Matching powers in a factorization for a sech-type well on the line

A particle on the line has H = −d²/dx² + V with V = (9/4) sech²x + 5 sech⁴x − (17/2) sech⁶x − (3/4) sech⁸x − (9/4) sech¹⁰x (ħ²/2m = 1). E₀ is its lowest energy. Choose the factorization so as to cancel as much of V as possible. Does it give E₀ exactly?

Bounds are rounded outwards (lower ones down, upper ones up). Gaps and percentages come from the rounded numbers as printed.

The ground state has no node, so work among even states. Put y = sech²x ∈ (0, 1], so that y′ = −2y tanh x, tanh²x = 1 − y and V = 9y/4 + 5y² − 17y³/2 − 3y⁴/4 − 9y⁵/4.

For real W(x), integrating ‖ψ′ + Wψ‖² by parts gives H = A†A + U, with A = d/dx + W and U = V + W′ − W². As A†A ≥ 0, E₀ ≥ inf U, and a number lies under U if the difference can be written with no negative term. Take W = (k + by + ay²) tanh x, and cancel the coefficients in U of
  y⁵: a² − 9/4 = 0, take a = 3/2
  y⁴: −a² + 2ab − 3/4 = 3b − 3 = 0, so b = 1
  y³: −2ab + 2ak + b² + 5a − 17/2 = 3k − 3 = 0, so k = 1

With W = (1 + y + 3y²/2) tanh x,
  W′ = −y − 3y² + 15y³/2 and W² = 1 + y + 2y² − y³ − 3y⁴/4 − 9y⁵/4
  U = y/4 − 1
  U + 1 = y/4 ≥ 0
so E₀ ≥ −1, though not with equality, as U isn't constant.

It pays to cancel less. For W = (53y/20 + 7y²/10) tanh x,
  W′ = −53y/10 + 103y²/20 + 7y³/2 and W² = 2809y²/400 − 53y³/16 − 161y⁴/50 − 49y⁵/100
  U = −61y/20 + 1251y²/400 − 27y³/16 + 247y⁴/100 − 44y⁵/25
  U + 9/10 = (1 − y)[(y − 2/3)²(551/400 + 491y/300 + 44y²/25) + (y − 281/540)² + 991/58320] ≥ 0
so E₀ ≥ −9/10 = −0.9.

Upper bound. The mean energy of any trial state is at least E₀. Take ψ = φ = sech²x, so that ψ′/φ = −2 tanh x. Averaging over the normalized φ², ⟨yⁿ⁺¹⟩/⟨yⁿ⟩ = 2(n + 2)/(2n + 5), so ⟨y⟩ = 4/5, ⟨y²⟩ = 24/35, ⟨y³⟩ = 64/105, ⟨y⁴⟩ = 128/231 and ⟨y⁵⟩ = 512/1001. Then
  kinetic = ⟨4 − 4y⟩ = 4 − 16/5 = 4/5
  potential = ⟨9y/4 + 5y² − 17y³/2 − 3y⁴/4 − 9y⁵/4⟩ = 9/5 + 24/7 − 544/105 − 32/77 − 1152/1001 = −4561/3003
and E₀ ≤ 4/5 − 4561/3003 < −0.718.

A more flexible state does better. Take ψ = (1 + 3y/2)φ with φ = sech x, so that ψ′/φ = (−1 − 9y/2) tanh x. Averaging over the normalized φ², ⟨yⁿ⁺¹⟩/⟨yⁿ⟩ = 2(n + 1)/(2n + 3), so ⟨y⟩ = 2/3, ⟨y²⟩ = 8/15, ⟨y³⟩ = 16/35, ⟨y⁴⟩ = 128/315, ⟨y⁵⟩ = 256/693, ⟨y⁶⟩ = 1024/3003 and ⟨y⁷⟩ = 2048/6435. Then
  norm = ⟨1 + 3y + 9y²/4⟩ = 1 + 2 + 6/5 = 21/5
  kinetic = ⟨1 + 8y + 45y²/4 − 81y³/4⟩ = 1 + 16/3 + 6 − 324/35 = 323/105
  potential = ⟨9y/4 + 47y²/4 + 185y³/16 − 15y⁴ − 189y⁵/8 − 135y⁶/16 − 81y⁷/16⟩ = 3/2 + 94/15 + 37/7 − 128/21 − 96/11 − 2880/1001 − 1152/715 = −4819/770
and E₀ ≤ (323/105 − 4819/770)/(21/5) = −7351/9702 < −0.757.

So −0.900 ≤ E₀ ≤ −0.757, a gap of 18% of the binding energy. Numerically (uncertified) E₀ ≈ −0.8002. On the same scale the lower bounds −1.000 and −0.900 miss it by 25% and 12%, and the upper bounds −0.718 and −0.757 by 10% and 5.4%.